The bottom of a frustrated band on an infinite decorated chain of four sites per cell

The operator cᵢ† puts a particle on site i. H is the sum of h over all shifts of the site numbers by multiples of 4. Enclose the lowest one-particle energy E₀ for
  (a) h = (2c₁†c₂ − c₁†c₃ + 2c₁†c₄ + 2c₁†c₅ + 2c₁†c₆ − c₂†c₆ − c₂†c₇ − 2c₃†c₄ + h.c.) + 2c₂†c₂ + 2c₄†c₄
  (b) h = (−c₁†c₂ + c₁†c₃ − c₁†c₄ − c₁†c₅ − c₁†c₆ − c₂†c₆ − c₂†c₇ − c₃†c₄ + h.c.) + c₃†c₃ + c₄†c₄
  (c) h = (−c₁†c₂ − c₁†c₃ + c₁†c₄ + c₁†c₅ + c₁†c₆ − c₂†c₆ + c₂†c₇ + c₃†c₄ + h.c.)
  (d) h = (2c₁†c₂ + 2c₁†c₃ − 2c₁†c₄ − 2c₁†c₅ + c₁†c₆ − 2c₂†c₆ + 2c₂†c₇ + 2c₃†c₄ + h.c.) + 2c₁†c₁ + 2c₃†c₃ + 2c₄†c₄

Bounds are rounded outwards (lower ones down, upper ones up). Percentages come from the rounded numbers as printed.

(a) For amplitudes that gain a phase z = exp(ik) per cell, H becomes
  [2z + 2z⁻¹, 2 + 2z, −1, 2]
  [2 + 2z⁻¹, 2 − z − z⁻¹, −z, 0]
  [−1, −z⁻¹, 0, −2]
  [2, 0, −2, 2]
Making every hopping negative can only lower E₀, as replacing ψ by |ψ| shows. The least ratio Hψ/ψ of any positive ψ is then a lower bound (Barta). With all hoppings negative and z = 1, (7, 4, 2, 2) goes to (−50, −30, −15, −14), so E₀ ≥ −15/2 = −7.5.

With the true signs, and x = cos k in [−1, 1], the leading minors of H + 4.7 are
  4x + 4.7 ≥ 0.7, least at x = −1
  −8x² + 9.4x + 23.49 ≥ 6.09, least at x = −1
  −29.6x² + 46.18x + 95.003 ≥ 19.223, least at x = −1
  −198.32x² + 277.406x + 490.2001 ≥ 14.4741, least at x = −1
The last is never negative and the others are positive, so by Sylvester's criterion E₀ ≥ −4.7. But det(H + 4.6) = −190.08x² + 260.512x + 440.4496 is −10.1424 at x = −1, so a level lies below −4.6.

Hence −4.7 ≤ E₀ ≤ −4.6, a gap of 1.8% of the upper bound's depth below the spectrum's mean (at 1). Numerically (uncertified) E₀ ≈ −4.6425, so the lower bound has 58% of the slack.

(b) Now H(z) is
  [−z − z⁻¹, −1 − z, 1, −1]
  [−1 − z⁻¹, −z − z⁻¹, −z, 0]
  [1, −z⁻¹, 1, −1]
  [−1, 0, −1, 1]
With all hoppings negative and z = 1, (7, 7, 3, 2) goes to (−33, −31, −13, −8), so E₀ ≥ −33/7 ≥ −4.72.

With the true signs, the leading minors of H + 4.2 are
  −2x + 4.2 ≥ 2.2, least at x = 1
  4x² − 18.8x + 15.64 ≥ 0.84, least at x = 1
  24.8x² − 91.76x + 70.928 ≥ 3.968, least at x = 1
  120.96x² − 453.952x + 342.7456 ≥ 9.7536, least at x = 1
So E₀ ≥ −4.2. But det(H + 4.1) = 116.44x² − 425.384x + 308.6681 is −0.2759 at x = 1, so a level lies below −4.1.

Hence −4.2 ≤ E₀ ≤ −4.1, a gap of 2.2% of the upper bound's depth below the spectrum's mean (at 1/2). Numerically E₀ ≈ −4.1029, so the lower bound has 97% of the slack.

(c) Now H(z) is
  [z + z⁻¹, −1 + z, −1, 1]
  [−1 + z⁻¹, −z − z⁻¹, z, 0]
  [−1, z⁻¹, 0, 1]
  [1, 0, 1, 0]
With all hoppings negative and z = 1, (6, 6, 3, 2) goes to (−29, −27, −14, −9), so E₀ ≥ −29/6 ≥ −4.84.

With the true signs, the leading minors of H + 3.8 are
  2x + 3.8 ≥ 1.8, least at x = −1
  −4x² + 2x + 12.44 ≥ 6.44, least at x = −1
  −19.2x² + 9.6x + 41.672 ≥ 12.872, least at x = −1
  −72.96x² + 48.08x + 126.8736 ≥ 5.8336, least at x = −1
So E₀ ≥ −3.8. But det(H + 3.7) = −69.56x² + 46.18x + 110.2761 is −5.4639 at x = −1, so a level lies below −3.7.

Hence −3.8 ≤ E₀ ≤ −3.7, a gap of 2.7% of the upper bound's depth below the spectrum's mean (at 0). Numerically E₀ ≈ −3.7500, so the lower bound has 50% of the slack.

(d) Now H(z) is
  [2 − 2z − 2z⁻¹, 2 + z, 2, −2]
  [2 + z⁻¹, −2z − 2z⁻¹, 2z, 0]
  [2, 2z⁻¹, 2, 2]
  [−2, 0, 2, 2]
With all hoppings negative and z = 1, (5, 6, 3, 2) goes to (−38, −45, −20, −12), so E₀ ≥ −38/5 = −7.6.

With the true signs, the leading minors of H + 6.4 are
  −4x + 8.4 ≥ 4.4, least at x = 1
  16x² − 63.2x + 48.76 ≥ 1.56, least at x = 1
  150.4x² − 482.88x + 342.384 ≥ 9.904, least at x = 1
  1231.36x² − 3572.992x + 2363.5456 ≥ 21.9136, least at x = 1
So E₀ ≥ −6.4. But det(H + 6.3) = 1203.04x² − 3421.936x + 2207.5681 is −11.3279 at x = 1, so a level lies below −6.3.

Hence −6.4 ≤ E₀ ≤ −6.3, a gap of 1.3% of the upper bound's depth below the spectrum's mean (at 3/2). Numerically E₀ ≈ −6.3352, so the lower bound has 65% of the slack.